Raising a lower bound a few Pauli strings at a time: three empty orbitals and one lone pair of KBe⁺ at 4.00 Å

KBe⁺, with its nuclei 4.00 Å apart along z. We keep 2 electrons in 4 localized RHF/def2-TZVP orbitals, and freeze the other 20. Filled in the mean field: 1 = s(Be). Empty: 2 = pz(Be), 3 = py(Be), 4 = pz(K).

With 1 up and 1 down electron there are 16 determinants, which fit in 4 qubits. Qubits 1 and 2 say which orbital holds the up electron, as 00, 10, 01 or 11 for orbitals 1 to 4, and qubits 3 and 4 say which holds the down electron. In Pauli strings, with rounded coefficients in millihartree and without its constant or any very small terms, H is defined as the average of this sum and its image under the exchange of qubits 1 ↔ 3 and 2 ↔ 4:
9 X1 − 151 Z1 + 32 X2 − 152 Z2 + 10 X1X2 + 9 X1Z2 − 10 Y1Y2 − 32 Z1X2 + 20 X1X3 + 16 Z1Z3 − 13 X1X4 + 4 X1Z4 + 2 Z1X4 + 13 Z1Z4 + 19 X2X4 + 2 X2Z4 + 17 Z2Z4 − 11 X1X2Z3 + 34 X1Z2X3 − 10 X1X2Z4 + 4 X1Z2Z4 − 12 Z1Z2X3 + 11 Y1Y2Z3 + 5 Y1Y2X4 + 10 Y1Y2Z4 − 2 Z1X2Z3 − 24 Z1Z2Z3 + 33 Z1X2X4 − 2 Z1X2Z4 − 25 Z1Z2Z4 + 9 X1X2X3X4 + 3 Y1Y2X3X4 + 5 X1X2Z3X4 + 12 X1X2Z3Z4 + 20 X1Z2X3Z4 + 13 X1Z2Z3X4 − 12 X1Z2Z3Z4 + 9 Y1Y2Y3Y4 − 12 Y1Y2Z3Z4 + 19 Z1X2Z3X4 + 16 Z1Z2Z3Z4

E₀ is the lowest eigenvalue of this H. Its energy is linear in the moments, the expectation values of Pauli strings. As H is real, we can take the state to be real, so that strings with an odd number of Y's have moment zero. We also average the state over the exchange, so that a string and its image have the same moment. Minimizing ⟨H⟩ over all values of the moments that meet a chosen set of necessary conditions is a semidefinite program, and gives a lower bound (the moment or sum-of-squares hierarchy, or bootstrap).

The conditions that we impose are:
- Box bounds: every moment is within ±1.
- The square O†O has ⟨O†O⟩ ≥ 0 for every real combination O of the operators in a chosen basis, so that their moment matrix ⟨A†B⟩ is positive semidefinite. The basis can hold 1 and any string on one or two qubits, times i if it has an odd number of Y's. Products follow from X² = Y² = Z² = 1, XY = iZ, YZ = iX and ZX = iY. A moment enters the program when it first appears in H or in a condition, so a larger basis can bring new unknowns. So we test a candidate on the known part of its matrix, leaving out the operators whose products with it are new moments.

This H is small enough to diagonalize, so we do that first. To make a trial state, we take the main kets of the exact lowest state, and optimize and round their amplitudes. This trial state, which we don't normalize, gives an upper bound. Its kets give the qubits in order, with Z = 1 on 0 and Z = −1 on 1.
ψ = 100|0000⟩ − 20|1010⟩ − 19|0101⟩ + 2|1000⟩ − 2|1100⟩ + 2|0010⟩ + 2|1110⟩ − 2|0011⟩ + 2|1011⟩ − 2|1111⟩
Its energy is U ≈ −318.835, and its correlation energy, counted from its first ket, is 29. By the gap we mean U minus the lower bound, and by a gain or loss a rise or fall of the lower bound. We also use E₀ to judge our progress and decide when to stop.

We start with these operators in the basis:
Basis: 1, X1, Z1, X2, Z2, X3, Z3, X4, Z4
The bound is then −643.

At each step we look for single operators or small groups that would rule out the current minimizer, and shortlist them, mainly by cheap estimates that use ψ. We try each candidate by solving again, and keep the one that raises the bound most per operator. Those that we show or work through are picked afterwards: the winner, and a sample that favours large gains and violations. Choices are made before rounding, and ties or very near ties are broken arbitrarily. Gains, losses and computed bounds follow from the rounded gaps, so a very small gain or loss shows as zero. Moments, matrix entries, weights and other diagnostics are each rounded from unrounded values, so they can disagree in the last digits, or show as zero when small. Numbers are computed in floating point unless they are called proved. Proved bounds are rounded outwards, and the windows between them come from the printed numbers, as do percentages. By the minimizer we mean the optimal moments, taken near their analytic centre if they aren't unique.

The dual solution is a certificate: it writes ⟨H⟩ as the bound plus nonnegative terms, such as weighted squares. A term's slack is its value in ψ, so the slacks add up to the gap and show where the bound, or ψ, falls short. In a tight certificate, an operator's square can therefore have a large weight only if the operator nearly annihilates ψ. A certificate's split into squares isn't unique, so squares that we quote in different places can come from different splits.

Step 1. The gap is 324. We try 50 candidates, and show 13.
(a) The minimizer has ⟨X1X2Z4⟩ = 1 (−0.04 in ψ; coefficient −10 in ⟨H⟩, counting every term with this moment), ⟨X1X2⟩ = −1 (−0.04 in ψ; coefficient 10 in ⟨H⟩) and ⟨Z2⟩ = 1.00. For O = X3 + X4 − Z2X4,
⟨O†O⟩ = 3 + 2⟨X1X2⟩ − 2⟨X1X2Z4⟩ − 2⟨Z2⟩ = 3.00 − 2.00 − 2.00 − 2.00 = −3.00, against 1.1 in ψ.
Adding Z2X4 would bring in the new moments ⟨X1Z2X4⟩ and ⟨Z1Z2X4⟩, and constrain ⟨X1X2Z4⟩ and ⟨Z1X2Z4⟩, whose box-bound terms have slack 10 + 2 = 12. It gains 37.
(b) The minimizer has ⟨X1X2Z3⟩ = 1 (−0.04 in ψ; coefficient −11 in ⟨H⟩) and ⟨Z1⟩ = 1.00. For O = X1 + X2 − X1Z3,
⟨O†O⟩ = 3 + 2⟨X1X2⟩ − 2⟨Z1⟩ − 2⟨X1X2Z3⟩ = 3.00 − 2.00 − 2.00 − 2.00 = −3.00, against 1.2 in ψ.
Adding X1Z3 would bring in the new moments ⟨X1Z2Z3⟩ and ⟨Z1X2X3⟩, and constrain ⟨Z1Z2X3⟩ and ⟨X1X2Z3⟩, whose box-bound terms have slack 11 + 11 = 22. It gains 43.
Gains from other candidates: iY4 → 34; X1X2 → 32; iX1Y2 → 23; iY1X2 → 23; iY1Z2, X1Z4 and X2Z3 → 126; iZ1Y2 → 30; Z1X3 → 43; Z1X3 and Z2X4 → 84; X1Z4 → 42; Z2X3 → 42; Y3Y4 → 32.
We keep X1Z3. To see why X1Z3 and X1 go together, note that X1Z3|0000⟩ = X1|0000⟩. So this ket of ψ is annihilated by X1Z3 − X1. Its square averages to 0.16 in ψ, against 1.0 for X1Z3 alone. The new certificate has X1Z3 in the square of X1 − 0.8 X1Z3 + 0.43 X3 + 0.27 X2 + …, with weight 25, and its cross terms with X1Z3 supply all of the coefficient −11 of ⟨X1X2Z3⟩ in ⟨H⟩.

In tables, O combines the new operators, and perhaps some already in the basis, so that its square has a negative average at the minimizer.

Step 2. The gap is 281.3. We try 50 candidates, and show 11.
The off-diagonal moments that lower the minimizer's energy most, relative to ψ, are ⟨X1Z2X3⟩ = −1 (−0.38 in ψ; coefficient 34 in ⟨H⟩), ⟨Z1X2X4⟩ = −1 (−0.36 in ψ; coefficient 33 in ⟨H⟩), ⟨X1Z2Z3X4⟩ = −1 (−0.02 in ψ; coefficient 13 in ⟨H⟩) and ⟨X1Z2X3Z4⟩ = −1 (−0.36 in ψ; coefficient 20 in ⟨H⟩).
The minimizer has ⟨X1X4⟩ = 0.59 (0.02 in ψ; coefficient −13 in ⟨H⟩), ⟨Z1X4⟩ = −0.54 (0.01 in ψ; coefficient 2 in ⟨H⟩) and ⟨Z2Z4⟩ = 0.96. For O = X4 + 0.8 iZ2Y4 − 0.5 X1 + 0.4 Z1,
⟨O†O⟩ = 2.05 − 1.6⟨Z2Z4⟩ − ⟨X1X4⟩ + 0.8⟨Z1X4⟩ = 2.05 − 1.54 − 0.59 − 0.43 = −0.51, against 0.45 in ψ.
Adding iZ2Y4 would bring in the new moment ⟨Y2Y4⟩. It gains 11.7.
Other candidates:
add | O | ⟨O†O⟩ | in ψ | gain
iY1X2 | iY1X2 + 0.7 Z2 + 0.7 X1Z3 | −0.84 | 2.0 | 13.0
Y1Y2 | Z4 + Y1Y2 − 1 | −3.0 | 1.1 | 32.2
Y1Y2, Y3Y4 | Y3Y4 + 0.8 Z2 + 0.8 Y1Y2 − 1 | −5.1 | 1.8 | 33.3
iZ1Y2, X1Z4, X2Z4 | X1 − iZ1Y2 − 0.9 X1Z4 − 0.9 X2Z4 | −6.4 | 0.29 | 102.6
Z1Z3 | X2 + X4 − Z1Z3 | −2.9 | 2.3 | 11.3
iY2Z3 | X2 + 0.8 X4 + 0.8 iY2Z3 + 0.5 Z2 | −0.86 | 0.61 | 17.0
X2X4 | X2X4 + 0.9 Z1 − 0.8 Z2 + 0.8 Z3 | −2.0 | 1.0 | 38.9
X2Z4 | X2Z4 − 0.9 X1 + 0.9 X1Z3 | −2.3 | 1.1 | 41.7
Z2X4 | Z2X4 − 0.8 X4 − 0.7 X3 + 0.6 X1Z3 | −2.6 | 1.0 | 42.4
Z2Z4 | Z2Z4 + 0.9 X1 − 0.8 X1Z3 + 0.7 X3 | −3.8 | 1.2 | 19.1
We keep Z2X4. Note that Z2X4|0000⟩ = X4|0000⟩. So this ket of ψ is annihilated by Z2X4 − X4. Its square averages to 0.14 in ψ, against 1.0 for Z2X4 alone. The new certificate has Z2X4 in the square of Z2X4 − 0.97 X4 − 0.4 X2 + 0.24 X1Z3 + …, with weight 27, and its cross terms with Z2X4 supply all of the coefficient 13 of ⟨X1Z2Z3X4⟩ in ⟨H⟩.

Step 3. The gap is 238.9. We try 50 candidates, and show 8.
Terms with most slack, taking at most one from each block: 16(1 + ⟨Z1Z2Z3Z4⟩) has 32; 34(1 + ⟨X1Z2X3⟩) has 21; 33(1 + ⟨Z1X2X4⟩) has 21.
(a) The minimizer has ⟨Y1Y2Z3⟩ = −1 (0.04 in ψ; coefficient 11 in ⟨H⟩), ⟨Y1Y2⟩ = 1 (0.04 in ψ; coefficient −10 in ⟨H⟩) and ⟨Z1⟩ = 0.85. For O = X1 − iZ1Y2 − X1Z3,
⟨O†O⟩ = 3 − 2⟨Y1Y2⟩ − 2⟨Z1⟩ + 2⟨Y1Y2Z3⟩ = 3.00 − 2.00 − 1.70 − 2.00 = −2.70, against 1.2 in ψ.
Adding iZ1Y2 would constrain ⟨Z1X2X4⟩, ⟨Y1Y2Z3⟩ and ⟨Y1Y2⟩, whose box-bound terms have slack 21 + 11 + 10 = 42. It gains 46.6.
(b) The minimizer has ⟨X1X2Z3⟩ = 0.69 (−0.04 in ψ; coefficient −11 in ⟨H⟩) and ⟨Z1Z2Z3⟩ = 1. For O = iY1Z2 − 0.9 X2 + 0.9 X1Z3,
⟨O†O⟩ = 2.62 − 1.8⟨Y1Y2⟩ − 1.8⟨Z1Z2Z3⟩ − 1.62⟨X1X2Z3⟩ = 2.62 − 1.80 − 1.80 − 1.12 = −2.10, against 0.95 in ψ.
Adding iY1Z2 would constrain ⟨Y1Y2⟩ and ⟨Z1Z2Z3⟩, whose box-bound terms have slack 10 + 2 = 12. It gains 14.2.
Gains from other candidates: Y1Y2 → 28.5; iY1Z4 → 2.9; Z1Z4 → 7.1; iY2Z4 → 3.5; Z2Z4 → 20.4; iZ3Y4 → 22.8.
We keep iZ1Y2. Note that iZ1Y2|0000⟩ = −X2|0000⟩. So this ket of ψ is annihilated by iZ1Y2 + X2. Its square averages to 0.29 in ψ, against 1.0 for iZ1Y2 alone. The new certificate has iZ1Y2 in the square of iZ1Y2 + 0.87 Z2X4 + 0.5 X2 + 1.2 + …, with weight 19, and its cross terms with iZ1Y2 supply all of the coefficient 33 of ⟨Z1X2X4⟩ in ⟨H⟩.

Step 4. The gap is 192.3. We try 50 candidates, and show 8.
(a) The minimizer has ⟨Z1Z2Z3Z4⟩ = −1 (1.00 in ψ) and ⟨X1Z2Z3Z4⟩ = 1 (0.04 in ψ; coefficient −12 in ⟨H⟩). For O = Z1Z4 − 0.7 Z2X3 + 0.7 Z2Z3,
⟨O†O⟩ = 1.98 − 1.4⟨X1Z2Z3Z4⟩ + 1.4⟨Z1Z2Z3Z4⟩ = 1.98 − 1.40 − 1.40 = −0.82, against 3.3 in ψ.
Adding Z1Z4, Z2X3 and Z2Z3 would constrain ⟨Z1Z2Z3Z4⟩, ⟨X1Z2X3⟩, ⟨X1Z2Z3Z4⟩, ⟨X1Z2Z4⟩ and 3 more, whose box-bound terms have slack 32 + 21 + 11 + 4 + 6 = 74. They gain 84.8, and separately they gain 10.4, 26.1 and 13.1.
(b) The minimizer has ⟨Y1Y2Z4⟩ = −1 (0.04 in ψ; coefficient 10 in ⟨H⟩), ⟨X1Z2X3⟩ = −1 (−0.38 in ψ; coefficient 34 in ⟨H⟩), ⟨Z2⟩ = 0.78, ⟨Y1Y2⟩ = 0.17, ⟨Z1X2X3⟩ = 0.15 and ⟨X1Z2Z3X4⟩ = 0.15. For O = iY3Z4 + 0.9 Z2X4 − 0.6 X4 + 0.6 X1Z3,
⟨O†O⟩ = 2.53 + 1.8⟨Y1Y2Z4⟩ − 1.2⟨Y1Y2⟩ + 1.2⟨X1Z2X3⟩ − 1.08⟨Z2⟩ + 1.08⟨X1Z2Z3X4⟩ − 0.72⟨Z1X2X3⟩ = 2.53 (diagonal) − 3.99 (cross terms) = −1.46, against 1.1 in ψ.
Adding iY3Z4 would bring in the new moment ⟨Y1Z2Z3Y4⟩, and constrain ⟨X1Z2X3⟩ and ⟨Y1Y2Z4⟩, whose box-bound terms have slack 21 + 10 = 31. It gains 30.0.
Gains from other candidates: Z1Z3 → 9.7; X1X4 → 7.9; iZ1Y4 → 2.7; Z1Z4 and Z2X3 → 51.2; Z2Z4 → 23.4; X3Z4 → 25.1.
We keep iY3Z4. The new certificate has iY3Z4 in the square of X1Z3 − 0.74 X1 + 0.68 iY3Z4 − 0.49 + …, with weight 25, and its cross terms with iY3Z4 supply all of the coefficient 34 of ⟨X1Z2X3⟩ in ⟨H⟩.

Step 5. The gap is 162.3. We try 50 candidates, and show 7.
Terms with most slack: 16(1 + ⟨Z1Z2Z3Z4⟩) has 32; 20(1 + ⟨X1Z2X3Z4⟩) has 13.
(a) The minimizer has ⟨X1Z2Z4⟩ = −1 (0.03 in ψ; coefficient 4 in ⟨H⟩), ⟨X1Z2Z3Z4⟩ = 1 (0.04 in ψ; coefficient −12 in ⟨H⟩), ⟨Z1⟩ = 0.79 and ⟨X1X3⟩ = −0.55. For O = Z2Z4 + 0.9 X1 + 0.7 X3 − 0.7 X1Z3,
⟨O†O⟩ = 2.79 + 3.2⟨X1Z2Z4⟩ − 1.4⟨X1Z2Z3Z4⟩ + 1.26⟨X1X3⟩ − 1.26⟨Z1⟩ = 2.79 − 3.20 − 1.40 − 0.69 − 1.00 = −3.50, against 1.2 in ψ.
Adding Z2Z4 would constrain ⟨X1Z2Z3Z4⟩, ⟨X1Z2Z4⟩ and ⟨Z1Z2Z4⟩, whose box-bound terms have slack 11 + 4 + 2 = 17. It gains 24.8.
(b) The minimizer has ⟨Z1X2Z3⟩ = 1 (−0.01 in ψ; coefficient −2 in ⟨H⟩) and ⟨Z1X4⟩ = −0.47 (0.01 in ψ; coefficient 2 in ⟨H⟩). For O = Z1X2 − 0.9 Z3 − 0.8 X2,
⟨O†O⟩ = 2.45 − 1.8⟨Z1X2Z3⟩ − 1.6⟨Z1⟩ + 1.44⟨Z1X4⟩ = 2.45 − 1.80 − 1.26 − 0.68 = −1.29, against 1.0 in ψ.
Adding Z1X2 would constrain ⟨Z1X2Z3⟩, whose box-bound term has slack 2. It gains 7.1.
Gains from other candidates: Y1Y2 → 5.6; Y1Y2, Z1Z2 and Z3Z4 → 63.8; iX1Y4 → 4.3; X1Z4, Z1Z4 and Z2Z3 → 63.1; Z1Z4 and Z2Z3 → 47.7.
We keep Z2Z4. Note that Z2Z4|0000⟩ = Z1|0000⟩. So this ket of ψ is annihilated by Z2Z4 − Z1. Its square averages to 0.15 in ψ, against 1.0 for Z2Z4 alone. The new certificate has Z2Z4 in the square of Z2Z4 − 0.99 Z1 − 0.95 X1Z3 + 1.29 + …, with weight 6.3, and its cross terms with Z2Z4 supply all of the coefficient −12 of ⟨X1Z2Z3Z4⟩ in ⟨H⟩.

Step 6. The gap is 137.5. We try 50 candidates, and show 12.
(a) The minimizer has ⟨Z1Z2Z3Z4⟩ = −1 (1.00 in ψ), ⟨Z2⟩ = 0.91 and ⟨Z1Z2Z3⟩ = 1. For O = Z2 − Z1Z3 − Z2Z4,
⟨O†O⟩ = 3 − 2⟨Z1Z2Z3⟩ − 2⟨Z2⟩ + 2⟨Z1Z2Z3Z4⟩ = 3.00 − 2.00 − 1.82 − 2.00 = −2.82, against 1.3 in ψ.
Adding Z1Z3 would bring in the new moment ⟨Z1X2Z3Z4⟩, and constrain ⟨Z1Z2Z3Z4⟩, ⟨Z1X2Z3⟩ and ⟨Z1Z2Z3⟩, whose box-bound terms have slack 32 + 2 + 2 = 36. It gains 36.8.
(b) The minimizer has ⟨X1X2Z3Z4⟩ = −1 (−0.04 in ψ; coefficient 12 in ⟨H⟩), ⟨Y1Y2Z3⟩ = −0.84 (0.04 in ψ; coefficient 11 in ⟨H⟩) and ⟨Z1Z2Z4⟩ = 0.81. For O = X1Z3 + X2Z4 + 0.9 iZ1Y2,
⟨O†O⟩ = 2.81 + 2⟨X1X2Z3Z4⟩ + 1.8⟨Y1Y2Z3⟩ − 1.8⟨Z1Z2Z4⟩ = 2.81 − 2.00 − 1.51 − 1.46 = −2.16, against 1.1 in ψ.
Adding X2Z4 would bring in the new moment ⟨Y2Y4⟩, and constrain ⟨X1X2Z3Z4⟩, whose box-bound term has slack 12. It gains 15.9.
Gains from other candidates: iY3 → 4.3; X1Z2 → 0.9; iY1Z3 → 9.7; Z1X3 → 18.3; X1Z4 → 3.2; iZ1Y4 → 1.2; X2X4 → 11.4; iY2Z4 → 1.7; X3Z4 → 5.2; Z3X4 → 6.4.
We keep Z1Z3. Note that Z1Z3|0000⟩ = Z4|0000⟩. So this ket of ψ is annihilated by Z1Z3 − Z4. Its square averages to 0.14 in ψ, against 1.0 for Z1Z3 alone. The new certificate has Z1Z3 in the square of Z2Z4 − 0.93 Z4 + 0.89 Z1Z3 + 0.82 + …, with weight 9.0.

Step 7. The gap is 100.7. We try 51 candidates, and show 11.
Terms with most slack: 20(1 + ⟨X1Z2X3Z4⟩) has 13; 19(1 + ⟨Z1X2Z3X4⟩) has 12.
(a) The minimizer has ⟨Y1Y2X4⟩ = −1 (−0.01 in ψ; coefficient 5 in ⟨H⟩), ⟨X1X2Z3X4⟩ = −1 (−0.01 in ψ; coefficient 5 in ⟨H⟩), ⟨Z1X2Z3X4⟩ = −1 (−0.34 in ψ; coefficient 19 in ⟨H⟩), ⟨X1Z2X3⟩ = −0.32 and ⟨X1Z2Z3⟩ = −0.02. For O = X2X4 + 0.7 X1Z3 + 0.7 iY3Z4 + 0.5 Z1Z3,
⟨O†O⟩ = 2.23 + 1.4⟨X1X2Z3X4⟩ + 1.4⟨Y1Y2X4⟩ + ⟨Z1X2Z3X4⟩ + 0.98⟨X1Z2X3⟩ + 0.7⟨X1Z2Z3⟩ = 2.23 − 1.40 − 1.40 − 1.00 − 0.31 − 0.01 = −1.89, against 1.5 in ψ.
Adding X2X4 would bring in the new moments ⟨Y2Y4⟩ and ⟨X1X2X4⟩, and constrain ⟨Z1X2Z3X4⟩, ⟨Y1Y2X4⟩ and ⟨X1X2Z3X4⟩, whose box-bound terms have slack 12 + 5 + 5 = 22. It gains 20.8.
(b) The minimizer has ⟨Y1Y2Z4⟩ = −0.96 (0.04 in ψ; coefficient 10 in ⟨H⟩) and ⟨Z2⟩ = 0.94. For O = iY3Z4 − 0.7 iY3 + 0.7 Z2X4,
⟨O†O⟩ = 1.98 − 1.4⟨Z2⟩ + 1.4⟨Y1Y2Z4⟩ = 1.98 − 1.32 − 1.34 = −0.68, against 0.73 in ψ.
Adding iY3 would bring in the new moment ⟨Z1Y2Y3⟩. It gains 6.2.
Gains from other candidates: X1X2 → 5.1; iY1X2 → 10.8; Z1X2 → 8.5; iX1Y3 → 2.0; Z1X3 → 18.6; X2Z4 → 18.6; iY2X4 → 2.6; iY2Z4 → 3.5; X3Z4 → 7.7.
We keep X2X4. The new certificate has X2X4 in the square of Z1Z3 − 0.87 Z2 + 0.79 X2X4 + 1.29 + …, with weight 12, and its cross terms with X2X4 supply all of the coefficient 19 of ⟨Z1X2Z3X4⟩ in ⟨H⟩.

Step 8. The gap is 79.9. We try 51 candidates, and show 9.
(a) The minimizer has ⟨Y1Y2Z4⟩ = −0.86 (0.04 in ψ; coefficient 10 in ⟨H⟩), ⟨X1X2Z3⟩ = 0.76 (−0.04 in ψ; coefficient −11 in ⟨H⟩), ⟨Z1Z2Z3Z4⟩ = 0.59 (1.00 in ψ), ⟨Z1Z3⟩ = 0.87 and ⟨Z2Z4⟩ = 0.85. For O = iY3X4 − 0.9 Z2Z4 − 0.8 Z1Z3 + 1.1,
⟨O†O⟩ = 3.66 + 1.8⟨Y1Y2Z4⟩ − 1.6⟨X1X2Z3⟩ + 1.44⟨Z1Z2Z3Z4⟩ − 1.98⟨Z2Z4⟩ − 1.76⟨Z1Z3⟩ = 3.66 − 1.55 − 1.22 + 0.85 − 1.68 − 1.53 = −1.47, against 1.5 in ψ.
Adding iY3X4 would bring in the new moments ⟨X1X2X3⟩ and ⟨Y1X2Z3Y4⟩. It gains 4.2.
(b) The minimizer has ⟨X1X2Z3Z4⟩ = −1 (−0.04 in ψ; coefficient 12 in ⟨H⟩) and ⟨Z2⟩ = 0.90. For O = Z1X3 + Z2X4 − 0.9 X4,
⟨O†O⟩ = 2.81 + 2⟨X1X2Z3Z4⟩ − 1.8⟨X1X2Z3⟩ − 1.8⟨Z2⟩ = 2.81 − 2.00 − 1.37 − 1.62 = −2.18, against 1.1 in ψ.
Adding Z1X3 would bring in the new moment ⟨Y1Y3⟩, and constrain ⟨X1X2Z3Z4⟩, whose box-bound term has slack 12. It gains 17.3.
Gains from other candidates: iY1 → 3.5; X1X2, X3X4 and Y3Y4 → 13.2; iZ1Y3 → 2.6; X1Z4 → 3.2; X1Z4 and Z2X3 → 13.8; iZ2Y3 → 3.0; X2Z4 → 21.5.
We keep X2Z4.

Step 9. The gap is 58.4. We try 50 candidates, and show 7.
Terms with most slack: 20(1 + ⟨X1Z2X3Z4⟩) has 13; 12(1 − ⟨Y1Y2Z3Z4⟩) has 12.
Off the diagonal, the energy is lowered most by ⟨X1Z2X3Z4⟩ = −1 (−0.36 in ψ; coefficient 20 in ⟨H⟩), ⟨Y1Y2Z3Z4⟩ = 1 (0.04 in ψ; coefficient −12 in ⟨H⟩), ⟨X1X2X3X4⟩ = −1 (0.03 in ψ; coefficient 9 in ⟨H⟩) and ⟨Y1Y2Y3Y4⟩ = −1 (0.03 in ψ; coefficient 9 in ⟨H⟩).
add | O | ⟨O†O⟩ | in ψ | gain
iY2 | X1 − 0.9 X1Z3 + 0.7 iY2 − 0.5 iZ1Y2 + 0.4 X3 + 0.3 X2 | −0.072 | 0.073 | 1.0
iY1X2 | X1 − 0.8 X1Z3 − 0.7 Z2Z4 + 0.6 X3 + 0.6 Z4 + 0.4 iY1X2 | −0.082 | 0.32 | 1.0
X1X3 | X1X3 + 0.8 X2X4 + 0.8 Z2Z4 | −1.3 | 1.3 | 16.2
X1X3, iY1X3, iY2X4 | X1X3 + iY1X3 + X2X4 + iY2X4 | −3.5 | 0.58 | 30.6
X1Z4 | X1Z4 + X2Z4 − 0.9 X1 − 0.6 X2 + 0.5 iZ1Y2 | −0.59 | 0.22 | 2.8
iY1Z4 | Z1Z3 + 0.8 Z4 − 0.6 X1 − 0.6 iY1Z4 − 0.5 Z3 − 1.1 | −0.14 | 0.25 | 1.9
iY3X4 | X3 − Z2Z4 + 0.8 Z3 + 0.7 iY3Z4 + 0.6 iY3X4 + 0.5 X1 | −0.14 | 0.68 | 1.0
We keep X1X3. The new certificate has X1X3 in the square of Z2Z4 + 0.93 X1X3 − 0.52 Z2 + 1.18 + …, with weight 11, and its cross terms with X1X3 supply all of the coefficient 20 of ⟨X1Z2X3Z4⟩ in ⟨H⟩.

Step 10. The gap is 42.2. We try 50 candidates, and show 9.
Terms with most slack: 12(1 − ⟨Y1Y2Z3Z4⟩) has 12; 9.0(1 + ⟨Y1Y2Y3Y4⟩) has 9; the square of Z2Z4 − 0.97 X2 + 0.86 iY3Z4 − 0.72 iZ1Y2 + … with weight 7.5 has 7.
Off the diagonal, the energy is lowered most by ⟨Y1Y2Z3Z4⟩ = 1 (0.04 in ψ; coefficient −12 in ⟨H⟩), ⟨Y1Y2Y3Y4⟩ = −1 (0.03 in ψ; coefficient 9 in ⟨H⟩) and ⟨Z1X2Z3X4⟩ = −0.74 (−0.34 in ψ; coefficient 19 in ⟨H⟩).
add | O | ⟨O†O⟩ | in ψ | gain
iX1Y3, iX2Y4 | iX1Y3 + iX2Y4 + 0.7 X1X3 + 0.7 X2X4 | −1.8 | 0.63 | 13.4
iY1X3 | X1X3 + 0.8 iY1X3 + 0.8 Z2Z4 − 0.6 Z3 | −0.66 | 0.047 | 8.7
iY1X3, iY2X4 | iY1X3 + iY2X4 + 0.7 X1X3 + 0.7 X2X4 | −1.8 | 0.63 | 14.4
Y1Y3 | X1X3 + Y1Y3 − Z1Z3 + 1 | −1.6 | 0.02 | 4.7
iY1Z3 | X1Z3 + 0.9 iY1Z3 + 0.8 iY3Z4 + 0.7 X3 | −0.46 | 0.18 | 7.6
iY1Z3, iZ1Y3, iY2Z4 | iY1Z3 + 0.8 iZ1Y3 − 0.8 iY2Z4 + 0.7 X1 + 0.6 X3 | −2.4 | 0.70 | 20.8
iY1Z3, iZ1Y3, iZ2Y4 | iZ1Y3 + 0.8 iY1Z3 − 0.8 iZ2Y4 + 0.7 X3 + 0.6 X1 | −2.4 | 0.70 | 22.4
iZ1Y3, iZ2Y4 | iZ2Y4 − 0.9 iZ1Y3 + 0.7 Z2X4 + 0.6 iY3Z4 | −1.4 | 0.40 | 18.0
Z2X3 | Z2Z4 − 0.9 X3 + 0.9 Z2X3 − 0.8 Z4 + 0.3 X1X3 | −0.55 | 0.31 | 4.4
We keep iZ1Y3 and iZ2Y4.

Step 11. The gap is 24.24. We try 50 candidates, and show 9.
Off the diagonal, the energy is lowered most by ⟨Y1Y2Y3Y4⟩ = −1 (0.03 in ψ; coefficient 9 in ⟨H⟩), ⟨Z1X2Z3X4⟩ = −0.77 (−0.34 in ψ; coefficient 19 in ⟨H⟩), ⟨X1Z2X3Z4⟩ = −0.76 (−0.36 in ψ; coefficient 20 in ⟨H⟩) and ⟨X1Z2X3⟩ = −0.54 (−0.38 in ψ; coefficient 34 in ⟨H⟩).
add | O | ⟨O†O⟩ | in ψ | gain
iX1Y2 | Z1Z3 + 0.6 X2X4 − 0.5 Z2 − 0.3 Z3 − 0.3 iX1Y2 | −0.071 | 0.29 | 1.64
Z1X2 | iZ1Y2 + 0.9 Z1X2 + 0.6 X4 − 0.6 iY3Z4 + 0.5 iZ1Y3 − 0.4 X1 | −0.47 | 0.18 | 5.67
iX1Y3, iX2Y4 | iX1Y3 + iX2Y4 + 0.6 X1X3 + 0.6 X2X4 | −1.3 | 0.73 | 9.81
iY1Z3 | iY1Z3 − iZ2Y4 − 0.8 X4 + 0.7 X1Z3 + 0.6 iZ1Y3 | −0.83 | 0.15 | 4.48
X2X3 | Z1Z3 + 0.8 X2X3 + 0.8 X2X4 + 0.8 Z2Z4 + 0.7 X1X3 − 1.1 | −0.50 | 1.4 | 1.09
iY2Z3 | Z2X4 + 0.8 iZ2Y4 + 0.6 iY2Z3 + 0.5 X3 + 0.4 iY3Z4 | −0.18 | 0.15 | 3.36
iY2X4 | X2X4 + 0.7 Z1Z3 + 0.7 iY2X4 | −0.25 | 0.20 | 3.15
iY2Z4 | iZ1Y3 − iY2Z4 + 0.9 X3 − 0.8 X2 − 0.4 iZ2Y4 | −0.75 | 0.14 | 3.48
X3Z4 | X3Z4 + 0.9 iY3Z4 − 0.6 iZ1Y2 + 0.5 X1 − 0.5 X2Z4 | −0.33 | 0.076 | 4.71
We keep Z1X2.

Step 12. The gap is 18.57. We try 50 candidates, and show 7.
add | O | ⟨O†O⟩ | in ψ | gain
iX1Y3 | X1X3 + 0.8 iX1Y3 + 0.6 Z2Z4 | −0.20 | 0.089 | 2.60
iX1Y3, Y1Y3, Y2Y4 | Y1Y3 − 0.7 iX1Y3 + 0.7 Y2Y4 | −0.66 | 0.74 | 11.58
iX1Y3, iX2Y4 | iX1Y3 + iX2Y4 + 0.6 X1X3 + 0.6 X2X4 | −1.4 | 0.73 | 6.96
Z1Z4 | Z4 − 0.8 Z3 − 0.8 Z1Z4 + 0.7 Z1Z3 + 0.6 X1X3 | −0.24 | 0.022 | 2.66
Z2X3 | X3 − 0.6 X2 + 0.6 iZ1Y3 − 0.5 Z2X3 + 0.4 X2Z4 | −0.037 | 0.10 | 1.79
Z2Z3 | Z2 − 0.8 Z1 − 0.8 Z2Z3 + 0.7 Z1Z3 + 0.6 X1X3 | −0.24 | 0.022 | 2.69
X3X4 | Z1Z3 − 0.8 Z1 + 0.4 X2X4 + 0.3 X1X3 − 0.3 X3X4 | −0.036 | 0.22 | 0.78
We keep iX1Y3, Y1Y3 and Y2Y4.

Step 13. The gap is 6.99. We try 48 candidates, and show 9.
Terms with most slack: 3.0(1 + ⟨Y1Y2X3X4⟩) has 3.3; the square of iX1Y3 + 0.96 X1X3 + 0.95 Z1Z3 − 0.81 Z1 + … with weight 12 has 1.8.
Off the diagonal, the energy is lowered most by ⟨Y1Y2X3X4⟩ = −1 (0.11 in ψ; coefficient 3 in ⟨H⟩), ⟨Z1X2Z3X4⟩ = −0.49 (−0.34 in ψ; coefficient 19 in ⟨H⟩) and ⟨X1X4⟩ = 0.17 (0.02 in ψ; coefficient −13 in ⟨H⟩).
add | O | ⟨O†O⟩ | in ψ | gain
X1X2, Y3Y4 | X1X2 + Y3Y4 − 0.6 Z2 + 0.7 | −0.25 | 2.2 | 1.68
X1Z2 | Z2X4 − 0.9 X4 + 0.7 X1 − 0.7 X1Z2 + 0.4 iZ1Y2 | −0.18 | 0.056 | 1.10
iY1X3, iY2X4 | iY1X3 + iY2X4 − 0.6 Y1Y3 − 0.6 Y2Y4 | −1.5 | 0.73 | 4.87
iZ2Y3 | Z2X4 + iZ2Y4 − 0.6 iZ1Y3 + 0.6 iZ2Y3 + 0.4 iZ1Y2 + 0.2 X1Z3 | −0.067 | 0.054 | 0.88
Z2Z3 | Z1Z3 − 0.9 Z2Z3 + 0.7 Z2Z4 + 0.6 X1X3 − 0.5 Z1 + 0.5 X2X4 | −0.071 | 0.072 | 0.87
iX2Y4 | iX1Y3 + iX2Y4 − 0.6 Y1Y3 − 0.6 Y2Y4 | −1.5 | 0.73 | 4.23
iY2X4 | iY2X4 + 0.8 X2X4 + 0.6 Z1Z3 − 0.4 Y2Y4 − 0.3 Y1Y3 | −0.090 | 0.051 | 0.54
iY2Z4 | iZ1Y3 − iY2Z4 + 0.9 X3 − 0.9 iZ2Y4 − 0.8 X2 − 0.6 Z2X4 | −0.11 | 0.082 | 0.83
iY3X4 | Z1Z3 + 0.9 Z2Z4 − 0.87 Z4 − 0.8 Z2 + 0.8 X2X4 + 0.2 iY3X4 | −0.0064 | 0.10 | 0.21
We keep iX2Y4. The new certificate has iX2Y4 in the square of Z2X4 + 0.95 iX2Y4 + 0.81 X2X4 + 0.72 iZ2Y4 + …, with weight 8.6.

With 16 operators added, the bound is −321.595 and the gap is 2.760. We stop here to keep the program small.

Putting every allowed operator into the basis would leave a gap of 0.034.

To see which of the first 12 choices still matter, we take each out of the final basis in turn:
operators | gain when added | loss if removed now
X1Z3 | 43 | 64.6
Z2X4 | 42.4 | 24.95
iZ1Y2 | 46.6 | 13.36
iY3Z4 | 30.0 | 17.92
Z2Z4 | 24.8 | 59.8
Z1Z3 | 36.8 | 45.7
X2X4 | 20.8 | 31.3
X2Z4 | 21.5 | 11.98
X1X3 | 16.2 | 22.02
iZ1Y3, iZ2Y4 | 18.0 | 13.96
Z1X2 | 5.67 | 3.66
iX1Y3, Y1Y3, Y2Y4 | 11.58 | 14.27

The sum-of-squares certificate for the conditions that we chose, rounded to rational numbers and verified in exact arithmetic, proves E₀ ≥ −321.596. These are some of its main squares:
weight | operator | slack
33 | iX1Y3 + 0.71 X1X3 − 0.33 Y1Y3 + 0.32 Z3 + … | 0.29
29 | Z2X4 + 0.74 iZ2Y4 + 0.72 iZ1Y2 + 0.32 Z1X2 + … | 0.24
19 | Z1X2 + 0.72 iZ1Y2 + 0.46 Z1 − 0.35 + … | 0.60
17 | X1Z3 − 0.82 X1 + 0.61 iY3Z4 − 0.36 Z2Z4 + … | 0.41
13 | X1X3 + 0.55 Y1Y3 − 0.55 Z3 − 0.51 Z1 + … | 0.55
8.3 | X2X4 + 0.92 Z1Z3 − 0.86 Z2 + 0.65 + … | 0.51

With the trial state, we have proved −321.596 ≤ E₀ ≤ −318.835, a window of 2.761, or 10% of ψ's correlation energy. Our earlier diagonalization gave E₀ ≈ −318.870, so the lower bound is off by 2.726 and the upper by 0.035.